A one-dimensional cluster A₂BC with contact forces

The real line holds two bosons A of mass 9, one particle B of mass 1 and a fixed centre C. H = Σpᵢ²/2mᵢ + Σgᵢⱼδ(xᵢ − xⱼ) over six pairs (ħ = 1), where g(AA) = 1, g(AB) = −1, g(AC) = −4 and g(BC) = −1. Is A₂BC stable, and where is the bottom E of its spectrum?

Decimal bounds, including those on the margin of stability, are rounded outwards (lower ones down, upper ones up). Percentages come from the printed bounds.

A pair of reduced mass μ has the cusp exp(−κ|x|), with κ = −μg: κ(AA) = −1 × 9/2 = −9/2, κ(AB) = 1 × 9/10 = 9/10, κ(AC) = 4 × 9 = 36 and κ(BC) = 1 × 1 = 1. So AB is bound at −½ × 9/10 × 1 = −9/20, AC is bound at −½ × 36 × 4 = −72 and BC is bound at −½ × 1 × 1 = −1/2.

Share each particle's kinetic energy equally among its attractive pairs (two for A, three for B), which then have reduced masses μ(AB) = 18/7, μ(AC) = 18 and μ(BC) = 3. Dropping the AA repulsion leaves E ≥ −Σμg²/2 = −4089/14 ≥ −292.0715.

Barta: E is at least the least Hψ/ψ of any positive ψ. The product ψ of the six cusps cancels every δ, and decays in each gap at the rate a = Σκ of the pairs spanning it. With vᵢ = −∂ᵢ ln ψ/mᵢ, the six orderings up to reflection have
ordering | a | v | Hψ/ψ = −Σ½mv² | probability, rounded to sum to 1
AABC | 162/5, 369/5, 73 | −18/5, −23/5, 4/5, 0 | −1458/25 − 4761/50 − 8/25 = −7693/50 | 0.0085
AACB | 162/5, 369/5, 14/5 | −18/5, −23/5, 0, 14/5 | −1458/25 − 4761/50 − 98/25 = −7873/50 | 0.2220
ABAC | 162/5, 167/5, 73 | −18/5, −1, −22/5, 0 | −1458/25 − 1/2 − 2178/25 = −7297/50 | 0.0188
ABCA | 162/5, 167/5, 162/5 | −18/5, −1, 0, 18/5 | −1458/25 − 1/2 − 1458/25 = −5857/50 | 0.0424
ACAB | 162/5, 167/5, 14/5 | −18/5, 0, 17/5, 14/5 | −1458/25 − 2601/50 − 98/25 = −5713/50 | 0.4906
BAAC | 14/5, 167/5, 73 | −14/5, −17/5, −22/5, 0 | −98/25 − 2601/50 − 2178/25 = −7153/50 | 0.2177
The least value, in AACB, proves E ≥ −7873/50 = −157.4600. The probabilities go as 1/Πa, and averaging with their unrounded values gives E ≤ −131.1765.

The v need not be a gradient. Squaring ∂ᵢ + mᵢvᵢ proves E ≥ −max Σ½mv² whenever the separation speeds of two neighbours, before and after their exchange, add up to at least −2g: −2 for AA, 2 for AB, 8 for AC and 2 for BC. The centre C keeps v = 0. The optimum rounds to this, with v reversed and negated in mirror images.
ordering | v | Σ½mv²
AABC | −3.29, −4.29, 0.65, 0 | 131.73815
AACB | −3.24, −4.24, 0, 2.65 | 131.64965
ABAC | −3.49, −1.17, −4.11, 0 | 131.50935
ABCA | −3.75, −1, 0, 3.89 | 131.8757
ACAB | −3.77, 0, 3.76, 3.01 | 132.1073
BAAC | −2.91, −3.23, −4.23, 0 | 131.70015
In ACAB, for instance, AC has 3.77 + 4.23 = 8 with CAAB, CA has 3.76 + 4.24 = 8 with AACB and AB has −0.75 + 2.75 = 2 with ACBA. Hence E ≥ −132.1073.

For an upper bound, let the rate in a gap depend freely on the two groups that it separates: a = 33 for A–ABC, 2.8 for B–A₂C, 72.2 for C–A₂B, 71.7 for A₂–BC and 34.6 for AB–AC.
ordering | probability | v | Σ½mv² | contacts Σga
AABC | 0.0090 | −11/3, −4.3, −0.5, 0 | 143.8 | 33 − 71.7 − 72.2 = −110.9
AACB | 0.2318 | −11/3, −4.3, 0, 2.8 | 147.6 | 33 − 286.8 − 2.8 = −256.6
ABAC | 0.0186 | −11/3, −1.6, −188/45, 0 | 140.3 | −33 − 34.6 − 288.8 = −356.4
ABCA | 0.0408 | −11/3, −1.6, 0, 11/3 | 122.3 | −33 − 34.6 − 132 = −199.6
ACAB | 0.4803 | −11/3, 0, 53/15, 2.8 | 120.6 | −132 − 138.4 − 2.8 = −273.2
BAAC | 0.2195 | −2.8, −53/15, −188/45, 0 | 138.6 | −2.8 + 34.6 − 288.8 = −257
The unrounded entries give E ≤ −131.4179, and sums of 3, 8 and 24 such functions, with identical particles told apart and then symmetrized, give −131.4559, −131.5682 and −131.6007 (1.4 s).

Against E ≤ −131.6007, relative gaps are 122% for shared kinetic energy, 20% for Barta and 0.21% for the unrounded v, whose bound is −131.8774 (10 ms). Dropping the AA repulsion lowers that to −148.230. Uncertified, the optimum's multipliers (and the trial state) give probability 0.458 (0.472) to ACAB, 0.250 (0.240) to AACB and 0.221 (0.218) to BAAC, the trial state's three likeliest orderings, while ⟨δ⟩ is 14.67 (15.23) for AA, 2.69 (2.67) for AB, 33.79 (33.80) for AC and 2.74 (2.74) for BC.

The same bound on the fragments gives thresholds of at least −127.6901 for B + A₂C, at least −73.9454 for A + ABC, −1449/20 for AB + AC, at least −1.2023 for C + A₂B and −1/2 for A₂ + BC. So A₂BC is stable, by at least 3.9106, or about 3.0% of |E|.